The three lowest P° levels of four bosons on a centre of charge 18, by Lehmann's method

Four identical spinless bosons of unit mass and charge −1 move around a fixed charge Z = 18. In the continuum and in atomic units, H = Σᵢ(pᵢ²/2 − 18/rᵢ) + Σᵢ<ⱼ 1/rᵢⱼ. The sector P° has L = 1 and odd parity, with multiplets at E₁ ≤ E₂ ≤ …. Enclose E₁, E₂ and E₃.

Bounds and ranges are rounded outwards (lower ends down, upper ends up), with c and η rounded up. Gaps and the last table's ranges come from the printed numbers.

For a large nuclear charge Z, first-order perturbation theory gives:
order as Z → ∞ | configuration | energy | at Z = 18
1 | 1s³2p | −(13/8)Z² + 2.6546Z | −478.72
2 | 1s³3p | −(14/9)Z² + 2.2151Z | −464.13
3 | 1s³4p | −(49/32)Z² + 2.0651Z | −458.95
4 | 1s³5p | −(38/25)Z² + 1.9963Z | −456.55

Lehmann's method needs a proved count of the P° levels below some ρ. Bazley's inequality 1/r₁₂ ≥ P(P r₁₂ P)⁻¹P gives solvable Hamiltonians below H, where P projects on pairs from a set of hydrogenic and compact Slater-type orbitals. All omitted orbitals of each l are lowered to the first of them (marked ≥) and feel no repulsion, so the lowest state that uses one is infinitely degenerate, and caps every bound.
orbitals | states | cap (core + omitted orbitals) | E₁ ≥ | E₂ ≥ | E₃ ≥ | E₄ ≥
no repulsion | – | – | −526.5 | −504 | −496.125 | −492.48
1s, 2p–5p | 44 | S + ≥6p at −465.648 | −490.524 | −474.249 | −468.534 | −465.883
1s, 2p–5p + 2 compact | 170 | S + ≥6p at −460.083 | −484.602 | −468.587 | −462.944 | −460.316
1s, 2p–5p + 5 compact | 774 | S + ≥6p at −458.730 | −482.738 | −467.067 | −461.534 | −458.949
1s, 2p–6p + 5 compact | 1148 | S + ≥7p at −457.537 | −482.717 | −467.033 | −461.493 | −458.908
1s, 2p–6p + 9 compact | 3726 | S + ≥7p at −457.141 | −481.988 | −466.501 | −461.035 | −458.485
1s, 2p–6p + 25 compact | 64783 | S + ≥7p at −456.777 | −481.348 | −465.970 | −460.558 | −458.055

From above, 500 Gaussians exp(−Σ aᵢⱼ rᵢ·rⱼ) times one component of a vector u, with u linear in the rᵢ, projected on P°, give E₁ ≤ −480.84093, E₂ ≤ −465.46768 and E₃ ≤ −460.0510. E₁ and E₂ are at least 14 apart; E₂ and E₃ are at least 4.9 apart; E₃ and E₄ are at least 1.9 apart. So exactly three levels lie below ρ = −458.055.

If (H − x)(H − ρ)/(H + c) is negative on a j-dimensional trial space, with H + c > 0, at least j levels lie between x and ρ. For normalized Ritz vectors ψᵢ with values Uᵢ, the inverse is needed only on Rᵢ = (H − Uᵢ)ψᵢ, and only from above (Goerisch). Split H into kinetic and potential energy, T + V. In this sector H ≥ −481.348, so a dilation gives 0.82T + V ≥ −481.348/0.82. Hence H + c ≥ 0.18(T + 40) for c = 595 ≥ 0.18 × 40 + 481.348/0.82. Heat kernels then give a matrix η ≥ ⟨Rᵢ,(T + 40)⁻¹Rⱼ⟩. As (ρ + c)/0.18 ≤ 761, level i loses about 761ηᵢᵢ/(ρ − Uᵢ) while that is well below the spacings. Otherwise a higher vector's loss can drag down the levels beneath it. The proved bounds solve the whole 3×3 problem, in ball arithmetic.
25 Gaussians (3.1 s):
  U₁ = −480.424, ‖R₁‖² = 22100, η₁₁ = 0.324, proved E₁ ≥ −518.2
  U₂ = −465.153, ‖R₂‖² = 18400, η₂₂ = 0.260, proved E₂ ≥ −491.8
  U₃ = −459.780, ‖R₃‖² = 17000, η₃₃ = 0.230, proved E₃ ≥ −485.6
70 Gaussians (15 s):
  U₁ = −480.814, ‖R₁‖² = 5520, η₁₁ = 0.0244, proved E₁ ≥ −481.637
  U₂ = −465.442, ‖R₂‖² = 5260, η₂₂ = 0.0211, proved E₂ ≥ −468.79
  U₃ = −460.023, ‖R₃‖² = 9230, η₃₃ = 0.0227, proved E₃ ≥ −467.02
200 Gaussians (95 s):
  U₁ = −480.8397, ‖R₁‖² = 2250, loss ≈ 761 × 0.00130/22.8 = 0.043, proved E₁ ≥ −480.8830
  U₂ = −465.466, ‖R₂‖² = 2030, loss ≈ 761 × 0.00117/7.41 = 0.12, proved E₂ ≥ −465.588
  U₃ = −460.049, ‖R₃‖² = 1930, loss ≈ 761 × 0.00159/1.99 = 0.61, proved E₃ ≥ −460.650
500 Gaussians (630 s):
  U₁ = −480.84093, ‖R₁‖² = 477, loss ≈ 761 × 7.62×10⁻⁵/22.8 = 0.0025, proved E₁ ≥ −480.84348
  U₂ = −465.46768, ‖R₂‖² = 461, loss ≈ 761 × 7.20×10⁻⁵/7.41 = 0.0074, proved E₂ ≥ −465.47508
  U₃ = −460.0510, ‖R₃‖² = 456, loss ≈ 761 × 9.24×10⁻⁵/2.00 = 0.035, proved E₃ ≥ −460.0863

Lower bounds with 500 Gaussians, and gaps relative to binding energies of about 27.8, 12.4 and 7.00:
method | E₁ | E₂ | E₃
comparison Hamiltonian | −481.348 (1.8%) | −465.970 (4.1%) | −460.558 (7.2%)
Lehmann without the weight 1/(H + c) | −689 (749%) | −527.9 (503%) | −501.6 (594%)
one vector, ρ = the next comparison level | −480.84459 (0.013%) | −465.4786 (0.088%) | −460.0863 (0.50%)
one vector, ρ = the bound just proved for the level above | −480.84449 (0.013%) | −465.47767 (0.081%) | −460.0863 (0.50%)
all three vectors together | −480.84348 (0.0092%) | −465.47508 (0.060%) | −460.0863 (0.50%)
For E₁, moving ρ from −465.970 to −458.055 by including the higher vectors narrows the gap by a factor of 1.4.

The P° continuum starts at the lowest S level of three bosons, which a separate calculation puts in [−453.0545, −453.0544]. The best enclosures follow, with each binding energy also written as 112.5/ν². The last two columns are the trial states', and uncertified.
i | Eᵢ | Eᵢ − E₁ | binding | ν | ⟨Σrᵢ⟩ | repulsion
1 | [−480.84348, −480.84093] | 0 | [27.7864, 27.7891] | [2.012051, 2.012149] | 0.599 | 43.55
2 | [−465.47508, −465.46768] | [15.3658, 15.3758] | [12.4131, 12.4207] | [3.00956, 3.01049] | 1.10 | 37.19
3 | [−460.0863, −460.0510] | [20.754, 20.793] | [6.996, 7.032] | [3.999, 4.011] | 1.80 | 34.98